A lower bound worked in full for HBSeH with Se–H2 at 2.1 Å, (3e, 3o)

The model geometry is planar Cs, with these bond lengths in Å: B–Se 1.88; B–H1 1.20; Se–H2 1.48. Angles: H1–B–Se 125°, H2–Se–B 98°. Dihedral: H1–B–Se–H2 180°. From there Se–H2 is set to 2.1 Å, the pieces moving rigidly. H is the Coulomb Hamiltonian of 3 electrons in the 3 natural orbitals of a ²A′ CASSCF/cc-pVDZ solution, with 19 inner orbitals (14 a′, 5 a″) kept full.

Orbitals (Cs labels; main atomic weights):
1 (a′): σ(Se–H2); Se 4p 53%, H2 1s 41%
2 (a′): on B; B 2p 65%, B 2s 20%
3 (a′): σ*(Se–H2); H2 1s 46%, Se 4p 45%

With E_pq = Σ_σ a†_pσ a_qσ, and leaving out the constant energy of the nuclei and inner orbitals, H = Σ h_pq E_pq + ½ Σ (pq|rs)(E_pq E_rs − δ_qr E_ps). The integrals below, rounded to whole millihartrees (mEh), define this finite model, whose lower bounds say nothing about the continuum. Those not related to them by permutation symmetry are zero.
h₁₁ = −1045, h₂₂ = −795, h₃₃ = −793, h₁₂ = 14, h₁₃ = −16, h₂₃ = 50
(11|11) = 388, (22|22) = 431, (33|33) = 402, (11|22) = 246, (11|33) = 386, (22|33) = 254
(12|12) = 39, (13|13) = 124, (23|23) = 49
(11|12) = −44, (11|13) = 29, (11|23) = −52, (12|13) = −42, (12|22) = 48, (12|23) = 40, (12|33) = −46, (13|22) = 12, (13|23) = −39, (13|33) = 41, (22|23) = 58, (23|33) = −56

Enclose its lowest doublet energy E by a trial state and a certificate short enough to check.

Energy bounds are rounded outwards (lower ones down, upper ones up), and floors on eigenvalues and the certificate's constant are rounded down. Gaps come from the printed energies.

The determinant Φ with occupations |210⟩ has E₀ = 2h₁₁ + h₂₂ + (11|11) + 2(11|22) − (12|12) = −2044. These orthogonal functions have its spin:
E₃₁²Φ/2, with coupling to Φ (13|13) = 124, lies −2h₁₁ + 2h₃₃ − (11|11) + (33|33) − 2(11|22) + 2(22|33) + (12|12) − (23|23) = 524 above it
E₃₂E₂₁Φ, with squared norm 2 and coupling to Φ h₁₃ + (11|13) + (12|23) + (13|22) = 65
E₂₁E₃₁Φ, with coupling to Φ (12|13) = −42
E₃₁E₃₂Φ, with coupling to Φ (13|23) = −39
On Φ and these, H − E₀ has the lower triangle [0; 124, 524; 65, −43, 529; −42, 52, −94, 551; −39, 39, −74, −40, 463]. The coefficients 1, −0.24, −0.1, 0.08, 0.09 give E ≤ −2044 − 46.9965/1.0921 ≤ −2087.03. Full CI, which is numerically exact, gives E ≤ −2090.245, so the correlation energy E₀ − E is 46.245 mEh.

On 3 electrons, H is a sum over pairs of K = (h + h′)/2 + v, where h and h′ act on the pair's two electrons and v is their repulsion. A doublet has on average 1.5 singlet and 1.5 triplet pairs. Each costs at least K's lowest eigenvalue for its spin (the D condition). The normalized pair 11 has 2×(−1045)/2 + 388 = −657.0, and 12 has (−1045 − 795)/2 + 246 ± 39. Here are K's blocks, as rounded lower triangles, each with a floor on its eigenvalues that was proved by exact elimination.
Singlet 11, 12, 13, 22, 23, 33: [−657.0; −52.3, −635.0; 29.7, −69.0, −409.0; 39.0, 77.8, 56.6, −364.0; −59.4, 44.0, −78.0, 117.4, −491.0; 124.0, −55.2, 46.7, 49.0, −43.8, −391.0] ≥ −740.7
Triplet 12, 13, 23: [−713.0; 15.0, −657.0; 36.0, 0, −589.0] ≥ −725.8
So E ≥ −1.5×740.7 − 1.5×725.8 ≥ −2199.8, a gap of 237% of the correlation energy.

Holes give the Q condition. The full shell has the Fock elements F₁₁ = −1045 + 388 + 2×246 − 39 + 2×386 − 124 = 444, F₂₂ = −795 + 431 + 2×246 − 39 + 2×254 − 49 = 548, F₃₃ = −793 + 402 + 2×386 − 124 + 2×254 − 49 = 716, F₁₂ = −35, F₁₃ = 38 and F₂₃ = −10, and the energy tr(h + F) = −925. Its 3 holes have −F for h and the same repulsion, and form 1.5 singlet and 1.5 triplet pairs.
Singlet 11, 12, 13, 22, 23, 33: [−56.0; −37.5, −211.0; 14.1, −89.0, −70.0; 39.0, 92.6, 56.6, −117.0; −59.4, 33.0, −67.5, 89.1, −329.0; 124.0, −55.2, 31.1, 49.0, −72.1, −314.0] ≥ −446.2
Triplet 12, 13, 23: [−289.0; −5.0, −318.0; 47.0, 10.5, −427.0] ≥ −442.6
So E ≥ −925 − 1.5×446.2 − 1.5×442.6 = −2258.2, a gap of 363%.

Subtracting squares first does better. Let γ_pq = ⟨E_pq⟩ and Γ_pq,rs = Σ_στ ⟨a†_pσ a†_qτ a_sτ a_rσ⟩ = Γ_qp,sr = Γ_rs,pq in a real state, so that ⟨H⟩ = Σ h_pq γ_pq + ½ Σ (pr|qs) Γ_pq,rs. ‖B‖² is ⟨B†B⟩ summed over any spin components, and P†_pq = a†_p↑a†_q↓ + a†_q↑a†_p↓ (one term if p = q).
s₁ = ‖P†₁₁ − 0.48P†₁₂ + 0.29P†₃₃ − 0.21P†₂₃‖² = 1.6331 − 1.2304γ₁₁ − 0.2745γ₂₂ − 0.1282γ₃₃ + 0.96γ₁₂ − 0.2016γ₁₃ + 0.1218γ₂₃ + 0.5Γ₁₁,₁₁ + 0.2304Γ₁₂,₁₂ + 0.2304Γ₁₂,₂₁ + 0.0441Γ₂₃,₂₃ + 0.0441Γ₂₃,₃₂ + 0.04205Γ₃₃,₃₃ − 0.96Γ₁₁,₁₂ − 0.42Γ₁₁,₂₃ + 0.29Γ₁₁,₃₃ + 0.2016Γ₁₂,₂₃ + 0.2016Γ₁₂,₃₂ − 0.2784Γ₁₂,₃₃ − 0.1218Γ₂₃,₃₃
s₂ = ‖P†₂₂ + 0.94P†₁₃ + 0.74P†₁₁ + 0.23P†₃₃‖² = 3.3677 − 1.4312γ₁₁ − γ₂₂ − 0.9365γ₃₃ − 1.8236γ₁₃ + 0.2738Γ₁₁,₁₁ + 0.8836Γ₁₃,₁₃ + 0.8836Γ₁₃,₃₁ + 0.5Γ₂₂,₂₂ + 0.02645Γ₃₃,₃₃ + 1.3912Γ₁₁,₁₃ + 0.74Γ₁₁,₂₂ + 0.1702Γ₁₁,₃₃ + 1.88Γ₁₃,₂₂ + 0.4324Γ₁₃,₃₃ + 0.23Γ₂₂,₃₃
s₃ = ‖P†₁₃ − 0.36P†₁₂ − 0.08P†₂₃‖² = 2.272 − 1.1296γ₁₁ − 0.136γ₂₂ − 1.0064γ₃₃ + 0.16γ₁₂ − 0.0576γ₁₃ + 0.72γ₂₃ + 0.1296Γ₁₂,₁₂ + 0.1296Γ₁₂,₂₁ + Γ₁₃,₁₃ + Γ₁₃,₃₁ + 0.0064Γ₂₃,₂₃ + 0.0064Γ₂₃,₃₂ − 0.72Γ₁₂,₁₃ + 0.0576Γ₁₂,₂₃ − 0.72Γ₁₂,₃₁ + 0.0576Γ₁₂,₃₂ − 0.16Γ₁₃,₂₃ − 0.16Γ₁₃,₃₂
s₄ = ‖P†₁₂ + 0.51P†₁₁ + 0.34P†₂₃ + 0.12P†₃₃‖² = 2.5057 − 1.2601γ₁₁ − 1.1156γ₂₂ − 0.13γ₃₃ − 1.02γ₁₂ − 0.68γ₁₃ − 0.0816γ₂₃ + 0.13005Γ₁₁,₁₁ + Γ₁₂,₁₂ + Γ₁₂,₂₁ + 0.1156Γ₂₃,₂₃ + 0.1156Γ₂₃,₃₂ + 0.0072Γ₃₃,₃₃ + 1.02Γ₁₁,₁₂ + 0.3468Γ₁₁,₂₃ + 0.0612Γ₁₁,₃₃ + 0.68Γ₁₂,₂₃ + 0.68Γ₁₂,₃₂ + 0.24Γ₁₂,₃₃ + 0.0816Γ₂₃,₃₃
s₅ = ‖P†₂₂ − 0.89P†₁₁ − 0.3P†₁₃ − 0.26P†₃₃‖² = 2.0397 − 0.8821γ₁₁ − γ₂₂ − 0.1576γ₃₃ − 0.69γ₁₃ + 0.39605Γ₁₁,₁₁ + 0.09Γ₁₃,₁₃ + 0.09Γ₁₃,₃₁ + 0.5Γ₂₂,₂₂ + 0.0338Γ₃₃,₃₃ + 0.534Γ₁₁,₁₃ − 0.89Γ₁₁,₂₂ + 0.2314Γ₁₁,₃₃ − 0.6Γ₁₃,₂₂ + 0.156Γ₁₃,₃₃ − 0.26Γ₂₂,₃₃

In ⟨H⟩ − 146.2s₁ − 52.3s₂ − 71.6s₃ − 4.9s₄ − 10s₅, these coefficients change:
constant: −1.6331×146.2 − 3.3677×52.3 − 2.272×71.6 − 2.5057×4.9 − 2.0397×10 ≥ −610.25
γ₁₁: −1045 + 1.2304×146.2 + 1.4312×52.3 + 1.1296×71.6 + 1.2601×4.9 + 0.8821×10 ≈ −694.39
γ₂₂: −795 + 0.2745×146.2 + 52.3 + 0.136×71.6 + 1.1156×4.9 + 10 ≈ −677.36
γ₃₃: −793 + 0.1282×146.2 + 0.9365×52.3 + 1.0064×71.6 + 0.13×4.9 + 0.1576×10 ≈ −651.01
γ₁₂: 28 − 0.96×146.2 − 0.16×71.6 + 1.02×4.9 = −118.81
γ₁₃: −32 + 0.2016×146.2 + 1.8236×52.3 + 0.0576×71.6 + 0.68×4.9 + 0.69×10 ≈ 107.2
γ₂₃: 100 − 0.1218×146.2 − 0.72×71.6 + 0.0816×4.9 ≈ 31.04
Γ₁₁,₁₁: 194 − 0.5×146.2 − 0.2738×52.3 − 0.13005×4.9 − 0.39605×10 ≈ 101.98
Γ₁₂,₁₂: 246 − 0.2304×146.2 − 0.1296×71.6 − 4.9 ≈ 198.14
Γ₁₂,₂₁: 39 − 0.2304×146.2 − 0.1296×71.6 − 4.9 ≈ −8.86
Γ₁₃,₁₃: 386 − 0.8836×52.3 − 71.6 − 0.09×10 ≈ 267.29
Γ₁₃,₃₁: 124 − 0.8836×52.3 − 71.6 − 0.09×10 ≈ 5.29
Γ₂₂,₂₂: 215.5 − 0.5×52.3 − 0.5×10 = 184.35
Γ₂₃,₂₃: 254 − 0.0441×146.2 − 0.0064×71.6 − 0.1156×4.9 ≈ 246.53
Γ₂₃,₃₂: 49 − 0.0441×146.2 − 0.0064×71.6 − 0.1156×4.9 ≈ 41.53
Γ₃₃,₃₃: 201 − 0.04205×146.2 − 0.02645×52.3 − 0.0072×4.9 − 0.0338×10 ≈ 193.1
Γ₁₁,₁₂: −88 + 0.96×146.2 − 1.02×4.9 ≈ 47.35
Γ₁₁,₁₃: 58 − 1.3912×52.3 − 0.534×10 ≈ −20.1
Γ₁₁,₂₂: 39 − 0.74×52.3 + 0.89×10 ≈ 9.2
Γ₁₁,₂₃: −84 + 0.42×146.2 − 0.3468×4.9 ≈ −24.3
Γ₁₁,₃₃: 124 − 0.29×146.2 − 0.1702×52.3 − 0.0612×4.9 − 0.2314×10 ≈ 70.09
Γ₁₂,₁₃: −104 + 0.72×71.6 ≈ −52.45
Γ₁₂,₂₃: 80 − 0.2016×146.2 − 0.0576×71.6 − 0.68×4.9 ≈ 43.07
Γ₁₂,₃₁: −84 + 0.72×71.6 ≈ −32.45
Γ₁₂,₃₂: 24 − 0.2016×146.2 − 0.0576×71.6 − 0.68×4.9 ≈ −12.93
Γ₁₂,₃₃: −78 + 0.2784×146.2 − 0.24×4.9 ≈ −38.47
Γ₁₃,₂₂: 80 − 1.88×52.3 + 0.6×10 ≈ −12.32
Γ₁₃,₂₃: −92 + 0.16×71.6 ≈ −80.54
Γ₁₃,₃₂: −78 + 0.16×71.6 ≈ −66.54
Γ₁₃,₃₃: 82 − 0.4324×52.3 − 0.156×10 ≈ 57.83
Γ₂₂,₃₃: 49 − 0.23×52.3 + 0.26×10 ≈ 39.57
Γ₂₃,₃₃: −112 + 0.1218×146.2 − 0.0816×4.9 ≈ −94.59
Sharing each, unrounded, among its equal moments gives new integrals, and a new K.
Singlet 11, 12, 13, 22, 23, 33: [−490.42; −8.52, −496.60; 23.69, −34.69, −400.12; 9.20, 25.88, −8.71, −308.66; −17.18, 41.87, −103.25, 93.00, −376.13; 70.09, −27.21, 78.79, 39.57, −55.91, −264.82] ≥ −510.70
Triplet 12, 13, 23: [−478.88; −2.24, −410.70; 1.20, −36.70, −459.19] ≥ −478.96
So E ≥ −610.25 − 1.5×510.70 − 1.5×478.96 = −2094.74, a gap of 9.7%, and with the short trial state −2094.74 ≤ E ≤ −2087.03.

What each square buys, with the weights optimized afresh each time:
square | E ≥ with those up to it | E ≥ with all but it
s₁ | −2154.9 | −2162.4
s₂ | −2131.9 | −2132.9
s₃ | −2098.5 | −2117.4
s₄ | −2096.6 | −2097.4
s₅ | −2094.7 | −2096.6

A semidefinite program over all squares of aa, a†a† and a†a (DQG) certifies −2091.151 (a gap of 2.0%, in 0.01 s). Adding T1 and T2′, the sums of two squares of cubic operators whose three-electron terms cancel, gives −2090.246 (exact but for rounding).